Bounds from closed walks for the Hubbard model on the chain of edge-sharing hexagons at n = 1

Spin-½ electrons move on an infinite one-dimensional lattice with sites A, B, C and D in each cell. Each cell's bonds, with the far end's cell offset in brackets, are of two types:
  α (legs): A–B, C–D, B–A(1), D–C(1)
  β (rungs): A–C
Coordination numbers are 3 for A and C, and 2 for B and D.

  H = −Σ_bonds t T_ij + Σ_sites U d_i,

with T_ij = Σ_σ (c†_iσ c_jσ + h.c.), n_i = n_i↑ + n_i↓ and d_i = n_i↑ n_i↓. Here t = 1 and U = 2. There is n = 1 electron per site, and e is the ground-state energy per site. What do closed walks prove about e and ⟨d⟩?

Bounds are rounded outwards (lower ones down, upper ones up). Gaps come from the printed bounds, as does the percentage after “at least”, which is rounded down.

The Langer–Mattis bound. The lattice is bipartite, with A and D on one side and B and C on the other, so averaging over particle–hole conjugation makes every ⟨n_iσ⟩ = ½. Then b_iσ = (2n_i,−σ − 1)c_iσ has {b, b†} = 1 and ⟨{c, b†}⟩ = 0, so c and b obey Pauli's principle as two orbitals would. Since d = (c†b + b†c)/4 + n_σ/2, H is quadratic in them apart from U/4 per site, and a level ε of the hopping matrix gives the block [[ε, 0.25], [0.25, 0]] for each spin. Filling the negative levels gives
  e ≥ 0.5 − avg √(ε² + 0.25),
where avg is the mean over that matrix's spectrum. The Fermi sea in a staggered magnetic field ±Δ has ⟨d_i⟩ = ¼ − m_i², m_i being its staggered shift of ⟨n_i↑⟩. With |U|m² ≥ 2Δm − Δ²/|U|,
  e ≤ 0.5 + Δ²/2 − avg √(ε² + Δ²).

At wave number k the levels solve ε⁴ − (5 + 4 cos k)ε² + 6 + 8 cos k + 2 cos 2k = 0. Let w count the walks of j steps to each site. Then Σw², averaged over the start, is M_2j = avg ε^2j.
  From A (and likewise C), by j:
    1: 1 on B(−1), B, C. Σw² = 3.
    2: 3 on A; 1 on A(−1), D(−1), D, A(1). Σw² = 13.
    3: 5 on C; 4 on B(−1), B; 2 on C(−1), C(1); 1 on B(−2), B(1). Σw² = 67.
    4: 13 on A; 7 on A(−1), D(−1), D, A(1); 2 on D(−2), D(1); 1 on A(−2), A(2). Σw² = 375.
    5: 27 on C; 20 on B(−1), B; 16 on C(−1), C(1); 8 on B(−2), B(1); 3 on C(−2), C(2); 1 on B(−3), B(2). Σw² = 2189.
    6: 67 on A; 44 on A(−1), A(1); 43 on D(−1), D; 19 on D(−2), D(1); 12 on A(−2), A(2); 3 on D(−3), D(2); 1 on A(−3), A(3). Σw² = 13089.
  From B (and likewise D), by j:
    1: 1 on A, A(1). Σw² = 2.
    2: 2 on B; 1 on B(−1), C, B(1), C(1). Σw² = 8.
    3: 4 on A, A(1); 2 on D; 1 on A(−1), D(−1), D(1), A(2). Σw² = 40.
    4: 8 on B; 7 on C, C(1); 5 on B(−1), B(1); 2 on C(−1), C(2); 1 on B(−2), B(2). Σw² = 222.
    5: 20 on A, A(1); 14 on D; 9 on D(−1), D(1); 8 on A(−1), A(2); 2 on D(−2), D(2); 1 on A(−2), A(3). Σw² = 1296.
    6: 43 on C, C(1); 40 on B; 28 on B(−1), B(1); 19 on C(−1), C(2); 9 on B(−2), B(2); 3 on C(−2), C(3); 1 on B(−3), B(3). Σw² = 7770.
So M_2 = (2 × 3 + 2 × 2)/4 = 2.5, M_4 = (2 × 13 + 2 × 8)/4 = 10.5, M_6 = (2 × 67 + 2 × 40)/4 = 53.5, M_8 = (2 × 375 + 2 × 222)/4 = 298.5, M_10 = 1742.5 and M_12 = 10429.5.

In x = ε², the square root has negative even derivatives and positive odd ones. So Gauss's quadrature overestimates its mean, and Radau's, with an extra node at x = 0, underestimates it.
  One Gauss node, at M_2: e ≥ 0.5 − √(2.5 + 0.25) ≥ −1.1584.
  One Radau node, at M_4/M_2 = 4.2 with weight M_2²/M_4 = 25/42, and Δ = 0.6: 0.5 + 0.18 − (17/42) × 0.6 − (25/42)√(4.2 + 0.36) gives e ≤ −0.8339.
More nodes are zeros of the orthogonal polynomials P_(j+1) = εP_j − a_j P_(j−1), with a_j = 2.5, 1.7, 188/85, 1150/799, 2907/2162, 26461/13110. Each sum is of weight × square root, and its bound is certified from unrounded values.
  Gauss, to M_6: 17x² − 109x + 94 = 0 at 1.02683 and 5.38493; 0.66197 × 1.12997 + 0.33803 × 2.37380 ≈ 1.55042, so e ≥ −1.0505.
  Radau, to M_8, Δ = 0.4: 47x² − 369x + 544 = 0 at 1.96713 and 5.88393; 0.21140 × 0.40000 + 0.54638 × 1.45847 + 0.24222 × 2.45844 ≈ 1.47692, so e ≤ −0.8969.
  Gauss, to M_10: 46x³ − 423x² + 929x − 342 = 0 at 0.45945, 2.66560 and 6.07060; 0.39109 × 0.84229 + 0.40415 × 1.70751 + 0.20476 × 2.51408 ≈ 1.53428, so e ≥ −1.0343.
  Radau, to M_12, Δ = 0.35: 285x³ − 3196x² + 10272x − 8777 = 0 at 1.36047, 3.64749 and 6.20607; 0.16036 × 0.35000 + 0.43969 × 1.21777 + 0.22680 × 1.94165 + 0.17315 × 2.51566 ≈ 1.46752, so e ≤ −0.9062.
Walks of 16 steps give −1.0301 ≤ e ≤ −0.9094, and of 24 steps give −1.0286 ≤ e ≤ −0.9112, and of 32 steps give −1.0284 ≤ e ≤ −0.9116, in <0.1 s. By Radau's rule the lower formula is at most −1.0283.

Anderson's bound instead spreads one cell of H − μN over equivalent terms of an operator h on the sites A0 B0 A1 B1 C1 A2, numbered from 1, and takes its lowest level over all particle numbers. Sites are named by position, so B1 is site B of cell 1. The best weights, at μ = 1, round to
  h = −0.39(T_12 + T_46)/2 − 3.61(T_23 + T_34)/2 − T_35 − 0.39(d_1 + d_6)/2 + 4.1 d_3 + 0.29 d_5 + 4(d_2 + d_4)/2 + 0.2(n_1 + n_6)/2 − 2.05 n_3 − 0.15 n_5 − 2(n_2 + n_4)/2.
With 0, 1, 2, … electrons the lowest levels are about 0.00, −4.28, −7.41, −8.06, −8.25, −8.295, −8.304, −8.291, −8.24, −8.06, −7.41, −4.28, 0.00. The proved minimum gives e ≥ [−8.3041 + 1 × 4]/4 ≥ −1.0761. A separate certificate, not shown, has less rounded coefficients, and its own minimum over all particle numbers gives −1.0760.
Below, U varies, and the best bounds' gap is relative to |upper bound|.
U | Langer–Mattis | cluster | upper bound | gap
0.5 | −1.2923 | −1.3818 | −1.2739 | 1.4%
1 | −1.1932 | −1.2721 | −1.1508 | 3.7%
2 | −1.0284 | −1.0760 | −0.9116 | 13%
4 | −0.7899 | −0.7701 | −0.5680 | 36%
8 | −0.5191 | −0.4328 | −0.3045 | 42%
The cluster is better at U = 4 and 8. At large U the two formulas tend to −5/|U| and −2.5/|U|.

At U = 2, a matrix-product state of bond dimension 100 improves the upper bound to −0.9689, so at least 49% of the gap between the two 32-step bounds lies on the upper side. Thus −1.0284 ≤ e ≤ −0.9689. The lower bound comes from walks of 32 steps, by a separate certificate that is not shown. Since e is concave in U with slope ⟨d⟩, the chord to U = 4 gives ⟨d⟩ ≥ (−0.7701 + 0.9689)/2 ≥ 0.099, and that to U = 0.5 gives ⟨d⟩ ≤ (−0.9689 + 1.2923)/1.5 ≤ 0.216. Uncertified, the lower formula's slope is 0.147, and the best trial state has 0.183.